3-state Potts model on the double hcp lattice, with J₁, J₁′ and J₁″

The infinite double hcp lattice has sites (0,0,0), (0,0,2) of type A and (0,1,−1), (1,0,1) of type B, repeated with periods (1,1,0), (−1,2,0) and (0,0,4), with metric R² = x² + xy + y² + 2z². Each site has one of 3 colours s, and H = Σ J δ(sᵢ, sⱼ), counting each pair once, with couplings labelled by symmetry class.

class | R² | example | pairs per site
1 | 3 | (0,0,0) to (1,0,1), A–B | 3
1′ | 3 | (0,0,0) to (1,1,0), A–A | 3/2
1″ | 3 | (1,0,1) to (0,2,1), B–B | 3/2

Bound the ground-state energy per site, E₀, for (J₁, J₁′, J₁″) = (−12, 7, 9), (−20, 21, −2) and (3, 2, 1).

With spatial averages P = ⟨δ(sᵢ, sⱼ)⟩, the energy per site is E = 3J₁P₁ + (3/2)J₁′P₁′ + (3/2)J₁″P₁″. An inequality that holds in every state of a small cluster can be averaged over all the cluster's symmetry images. That makes it a linear constraint on these moments in any configuration, periodic or not. Below, a, b, c, … are the values on a cluster's sites, in order, and brackets give the classes of their pairs. Each step adds a constraint that the last optimum violates, and minimizes E again. The steps were picked from a wider search, with the final certificate known.

For (−12, 7, 9), E = −36P₁ + (21/2)P₁′ + (27/2)P₁″. Term by term, E ≥ −36 at the moments (P₁, P₁′, P₁″) = (1, 0, 0).
On the equilateral triangle a (0,0,0), b (0,−1,1), c (1,0,1) [ab, ac in class 1; bc in 1″], weights −1, 1, 1 give ⟨Σ N²⟩ = 3 − 4P₁ + 2P₁″ ≥ 1, or L₁ = 1 − 2P₁ + P₁″ ≥ 0. Here N is the total weight of the sites of one colour, and 3 integers with a given sum have the least Σ N² when as equal as possible. It was −1 at the last optimum; now linear programming gives E ≥ −45/2 at (1, 0, 1).
On the equilateral triangle a (0,0,0), b (1,1,0), c (1,0,1) [ac, bc in 1; ab in 1′], weights 1, 1, −1 give ⟨Σ N²⟩ = 3 − 4P₁ + 2P₁′ ≥ 1, or L₂ = 1 − 2P₁ + P₁′ ≥ 0. It was −1; now E ≥ −18 at (1/2, 0, 0).
On the regular tetrahedron a (0,0,0), b (0,−1,1), c (1,0,1), d (−1,1,1) [ab, ac, ad in 1; bc, bd, cd in 1″], weights −1, 1, 1, 1 give ⟨Σ N²⟩ = 4 − 6P₁ + 6P₁″ ≥ 1+1, or L₃ = 1 − 3P₁ + 3P₁″ ≥ 0. It was −1/2; now E ≥ −16 at (2/3, 1/3, 1/3).
The certificate is E + 16 = (3/2)L₁ + (21/2)L₂ + 4L₃, in which no term is negative. From above, a search of periodic cells suggests colour 1 where x + y + z ≡ 0 mod 2; otherwise colour 2 (8-site cell). Per cell 16 of 24, 4 of 12 and 4 of 12 pairs are alike, which matches the optimum, so E₀ = −16.
Relative to the ordering energy (a uniformly random configuration’s energy minus this one’s), −4 + 16 = 12, the gap went 167%, 54%, 17%, 0, and dropping one constraint reopens it to 4.2% (L₁), 54% (L₂) or 17% (L₃). For general couplings the multipliers are (−6J₁ − 6J₁′ − 3J₁″)/2 on L₁, 3J₁′/2 on L₂ and J₁ + J₁′ + J₁″ on L₃. Varying J₁′ alone, the proof holds for 3 ≤ J₁′ ≤ 15/2. Below 3 the structure is beaten by colour 1 everywhere, with moments (1, 1, 1).

For (−20, 21, −2), E = −60P₁ + (63/2)P₁′ − 3P₁″. With L₁ to L₃, E ≥ −33 at (1/2, 0, 1).
On the regular tetrahedron a (2,−1,0), b (0,0,0), c (1,1,0), d (1,0,1) [ad, bd, cd in 1; ab, ac, bc in 1′], weights 1, 1, 1, −1 give ⟨Σ N²⟩ = 4 − 6P₁ + 6P₁′ ≥ 1+1, or L₄ = 1 − 3P₁ + 3P₁′ ≥ 0. It was −1/2; now E ≥ −65/2 at (2/3, 1/3, 1).
The certificate is E + 65/2 = (57/2)L₂ + L₄ + 3(1 − P₁″). Take colour 1 where 2x + 3z ≡ 0 mod 6; otherwise colour 2 (12-site cell). Per cell 24 of 36, 6 of 18 and 18 of 18 pairs are alike, which matches the optimum, so E₀ = −65/2.
Relative to the ordering energy, −21/2 + 65/2 = 22, the gap went 2.3%, 0, and dropping one constraint reopens it to 43% (L₂) or 2.3% (L₄). In this structure (0,0,0) and (0,0,2) and their periodic copies can each change at no cost, and no two share a term, so the residual entropy is at least (1/6) ln 2 per site.

For (3, 2, 1), E = 9P₁ + 3P₁′ + (3/2)P₁″. With L₁ to L₄, E ≥ 0 at (0, 0, 0).
On the sites of L₄, unit weights give ⟨Σ N²⟩ = 4 + 6P₁ + 6P₁′ ≥ 4+1+1, or L₅ = −1 + 3P₁ + 3P₁′ ≥ 0. It was −1; now E ≥ 1 at (0, 1/3, 0).
On the sites of L₃, unit weights give ⟨Σ N²⟩ = 4 + 6P₁ + 6P₁″ ≥ 4+1+1, or L₆ = −1 + 3P₁ + 3P₁″ ≥ 0. It was −1; now E ≥ 3/2 at (0, 1/3, 1/3).
The certificate is E − 3/2 = L₅ + (1/2)L₆ + (9/2)P₁. Take colour 1 where x − y ≡ 0, 4, 5 mod 9; colour 2 for 3, 7, 8; otherwise colour 3 (12-site cell). Per cell 0 of 36, 6 of 18 and 6 of 18 pairs are alike, which matches the optimum, so E₀ = 3/2.
Relative to the ordering energy, 9/2 − 3/2 = 3, the gap went 50%, 17%, 0, and dropping one constraint reopens it to 33% (L₅) or 17% (L₆). As P₁′ = 1/3 + (1/3)L₅ − P₁, any configuration within ε of E₀ has 1/3 − (2/9)ε ≤ P₁′ ≤ 1/3 + (1/3)ε.

The searches whose results were kept took 0.2 s.